Temple and Schur bounds for V₅ as a triangular bipyramid

Sites 1, 2, 3 are V³⁺ (s = 1); sites 4, 5 are V⁴⁺ (s = 1/2). H = Σ J Sᵢ·Sⱼ over 9 bonds (model values, cm⁻¹):
J = 40 on 1–4, 2–4, 2–5, 3–4, 3–5
J = 36 on 1–5
J = −10 on 1–2, 1–3, 2–3
Bound E(S), the lowest energy of total spin S, and find the ground state's spin.

Bounds are rounded outwards (lower ones down, upper ones up), and the squared elements w and the terms of Schur's sum are rounded up. Errors and differences come from the printed numbers.

With S(…) summing spins, H is H₀ = −10 S₁·S₃ − 10 S(1,3)·S₂ + 40 S(1,2,3)·S(4,5) plus V = −4 S₁·S₅. If S(1,3), S(1,2,3) and S(4,5) have spins a, b and c, H₀ has Kambe's levels ε = −25 b(b+1) − 20 c(c+1) + 20 S(S+1) + 30. Also −4 S₁·S₅ ≥ −4×1×(1/2) = −2.

By Weyl, a sector's nth level is at least its nth ε − 2; ρ is this bound for n = 2. Its first Kambe state has ⟨H⟩ = η ≥ E, where each bond of V adds J × projection factors × the dot product of the groups it joins. V's squared elements w to other states follow from 6j symbols, and only nonzero ones are listed. Temple gives E ≥ η − Σw/(ρ − η) if η < ρ. The Schur complement gives E ≥ L if L < ρ and Σ w/(ε − 2 − L) ≤ η − L.

S = 2, 8 multiplets: (a, b, c) = (2, 3, 1) at ε = −190, (1, 2, 1) at −40, (2, 2, 1) at −40, (1, 2, 0) at 0, …
  η = −190 − 4×(1/3)×(1/2)×(−4) = −562/3, between −187.333334 and −187.333333, and ρ = −42.
  To (1, 2, 1) at −40: w = 4²×7/60 < 1.8667
  To (2, 2, 1) at −40: w = 4²×7/180 < 0.62223
  To (1, 2, 0) at 0: w = 4²×7/40 = 2.8
  To (2, 2, 0) at 0: w = 4²×7/120 < 0.93334
  Temple: E ≥ −187.333334 − 6.22227/145.333333 ≥ −187.3762.
  Schur: L = −187.3706 works, as 1.8667/145.3706 + 0.62223/145.3706 + 2.8/185.3706 + 0.93334/185.3706 ≤ 0.012841 + 0.004281 + 0.015105 + 0.005035 = 0.037262 ≤ 0.037266.

S = 1, 9 multiplets: (a, b, c) = (1, 2, 1) at ε = −120, (2, 2, 1) at −120, (0, 1, 1) at −20, (1, 1, 1) at −20, …
  η = −120 − 4×(1/4)×(1/2)×(−3) = −118.5. The lowest ε is degenerate, so Weyl's E ≥ −122 stands.

Diagonalization certifies −187.370290 ≤ E(2) ≤ −187.370289. Errors from that upper end, relative to η − E ≈ −187.333333 + 187.370289 = 0.036956, with Schur and Ritz keeping the lowest Kambe states exactly:
  Weyl: ≥ −192 (12528%)
  Temple: ≥ −187.3762 (16%)
  1 state: ≥ −187.3706 (0.84%), ≤ −187.333333 (100%)
  3 states: ≥ −187.37051 (0.60%), ≤ −187.3501 (55%)
  5 states: ≥ −187.370290 (<0.01%), ≤ −187.370289 (<0.01%)

For other spins Weyl gives E(3) ≥ −72 from (2, 3, 1), E(0) ≥ −62 from (0, 1, 1), E(4) ≥ 88 from (2, 3, 1). So S = 2 is lowest, by between −122 + 187.370289 = 65.370289 and −118.5 + 187.37029 = 68.87029 cm⁻¹.